Bounds on ground-state correlations in the t–J–V model on a two-dimensional net with triangles, hexagons and four sites per cell at n = 3/4

Spin-½ electrons move on an infinite two-dimensional lattice with sites A, B, C and D in each cell, and the operators c are projected so that no site is doubly occupied. Each cell's bonds, with the far end's cell offset in brackets, are of three types:
  α: A–C, A–D, B–C, B–D
  β: C–D
  γ: C–D(1,0), C–D(0,1)
Coordination numbers are 2 for A and B, and 5 for C and D.

  H = Σ_bonds [−t T_ij + V n_i n_j + J(S_i·S_j − (1/4) n_i n_j)],

with T_ij = Σ_σ (c†_iσ c_jσ + h.c.), n_i = n_i↑ + n_i↓ and S_i the spin at i. Here t = −1, V = 1 and J = 0.2. There are n = 3/4 electrons per site, or 3 per cell, and e is the ground-state energy per site. What can be proved about ⟨S(A00)·S(C00)⟩ and ⟨T(A00,C00)⟩ and about other local means, in any ground state averaged over the translations and point symmetries of H? Sites are named by position, so B10 is site B of cell (1,0).

Bounds and proved ranges are rounded outwards (lower ends down, upper ends up), and a tiny safety margin can shift even round values. Percentages and ratios come from the printed numbers.

Averaging also over spin rotations changes none of the means bounded here. The state's expectation values (moments) have the given density, and obey four more kinds of constraint. Minimizing and maximizing a mean over all symmetric moments that do so is a semidefinite program, whose dual certifies the range.

Positivity: ⟨O†O⟩ ≥ 0 for every O on one bond, and for all linear combinations of the following. Operators are taken from windows: those of radius 0 to 2, counted in bonds, around the sites C00 D01 hold 2, 10 and 22 sites. The largest supplies c_i. That of radius 1 supplies S_i; n_i; c†_i c_j; c_i c_j; ñ_i c_j; S_i c_j. Here a pair i, j is a bond; ñ_i = n_i − 2/3. Adjoints and all spin components are included. Positivity is also imposed for all O on the sites A00 B00 C00 D00 D01. These involve 822 moments and give e ≥ −0.0280.

Energy: a ground state lies below every trial state. Uncorrelated sites, filled at random, have energy 1197/1280. A Fermi sea with one fixed spin direction on each site (a net spin of 0.38 per site) gives e ≤ 0.0593. Separate strips holding 13/14 of the bonds, in matrix-product states of bond dimension 120, give e ≤ 0.0595. So the moments' energy is held below 0.0593.

Stationarity: ⟨[H, O]⟩ = 0 for every number-conserving O. A search among O of low degree gave eight independent equations with no new moments, raising the bound to −0.0276. An example follows. We write S_ij = ½ c†_i σ c_j + h.c. (σ being the Pauli matrices).
O = Σ_σ c†_iσ c_jσ − h.c., with i = C00, j = A00, gives after merging equivalent terms
  2⟨n(A00)⟩ − 2⟨n(C00)⟩ + ⟨T(A00,B00)⟩ + ⟨T(A00,C00)⟩ − ⟨T(C00,D00)⟩ + 2⟨T(A00,D01)⟩ + 0.95⟨n(A00) T(B00,C00)⟩ − 0.5⟨n(C00) T(A00,B00)⟩ + 0.2⟨S(A00)·S(B00,C00)⟩ + 2⟨S(C00)·S(A00,B00)⟩ + 0.5⟨n(A00) T(C00,D00)⟩ − 0.5⟨n(C00) T(A00,D00)⟩ − 2⟨S(A00)·S(C00,D00)⟩ + 2⟨S(C00)·S(A00,D00)⟩ − ⟨n(C00) T(A00,D01)⟩ + 1.9⟨n(D01) T(A00,C00)⟩ + 4⟨S(C00)·S(A00,D01)⟩ + 0.4⟨S(D01)·S(A00,C00)⟩ = 0.
Without stationarity, the moments found at the lowest and highest ⟨S(A00)·S(C00)⟩ make it −0.10 and −0.15.

Stability: the state is a ground state of H − μN for some chemical potential μ, so ⟨O†[H − μN, O]⟩ ≥ 0. This is imposed for linear combinations of one-site operators from the window of radius 1. Since μ is unknown, they have to conserve N. For Hermitian O it is the sum rule ⟨[O, [H, O]]⟩ ≥ 0:
  O = n(A00) gives −2⟨T(A00,C00)⟩ ≥ 0;
  O = Sᶻ(A00) gives −0.5⟨T(A00,C00)⟩ − (4/15)⟨S(A00)·S(C00)⟩ ≥ 0.

The table has the proved ranges as constraints are added, and then as some are weakened again.
constraints | ⟨S(A00)·S(C00)⟩ | ⟨T(A00,C00)⟩ | seconds
single bonds and energy | −0.479 to 0.153 | −0.501 to 0.288 | <0.1
positivity and energy | −0.250 to 0.132 | −0.457 to −0.050 | 4
+ stationarity | −0.249 to 0.132 | −0.395 to −0.098 | 4
+ stability | −0.249 to 0.132 | −0.395 to −0.098 | 4
no energy ceiling | −0.376 to 0.176 | −0.415 to 0.001 | 3
no energy ceiling and no stability | −0.376 to 0.188 | −0.418 to 0.411 | 3
For ⟨S(A00)·S(C00)⟩, stationarity narrows the range hardly at all. With no ceiling it is 1.4 times as wide. For ⟨T(A00,C00)⟩, stationarity narrows the range by 27%. With no ceiling it is 1.4 times as wide, and there stability cuts 50% of the range.

With all constraints, the proved ranges are these, beside uncertified values.
mean | bonds apart | proved range | best trial state
⟨n(C00)⟩ | 0 | 0.519 to 0.625 | 0.577
⟨n(A00)⟩ | 0 | 0.875 to 0.981 | 0.923
⟨T(A00,C00)⟩ | 1 | −0.395 to −0.098 | −0.334
⟨T(C00,D01)⟩ | 1 | −0.677 to −0.082 | −0.328
⟨T(C00,D00)⟩ | 1 | −0.827 to 0.050 | −0.636
⟨T(A00,B00)⟩ | 2 | −0.245 to 0.230 | −0.154
⟨T(A00,D01)⟩ | 2 | −0.165 to 0.168 | −0.052
⟨T(C00,C01)⟩ | 2 | −0.196 to 0.394 | −0.010
⟨T(D01,D10)⟩ | 2 | −0.416 to 0.551 | −0.019
⟨S(A00)·S(C00)⟩ | 1 | −0.249 to 0.132 | 0.126
⟨S(C00)·S(D00)⟩ | 1 | −0.213 to 0.090 | 0.058
⟨S(C00)·S(D01)⟩ | 1 | −0.232 to 0.089 | 0.077
⟨S(A00)·S(B00)⟩ | 2 | −0.690 to 0.241 | 0.211
⟨n(C00) n(D00)⟩ | 1 | 0.096 to 0.371 | 0.232
⟨n(C00) n(D01)⟩ | 1 | 0.110 to 0.392 | 0.306
⟨n(A00) n(C00)⟩ | 1 | 0.500 to 0.538 | 0.505

The sign of the spin correlation is left open for ⟨S(A00)·S(C00)⟩, ⟨S(C00)·S(D00)⟩, ⟨S(C00)·S(D01)⟩ and ⟨S(A00)·S(B00)⟩. The ranges prove, for instance, ⟨n(A00)⟩ > ⟨n(C00)⟩, ⟨n(A00) n(C00)⟩ > ⟨n(C00) n(D00)⟩ and ⟨n(A00) n(C00)⟩ > ⟨n(C00) n(D01)⟩. The energy itself is known to 9.9% of the 0.8759 gained over the uncorrelated sites: −0.0276 ≤ e ≤ 0.0593.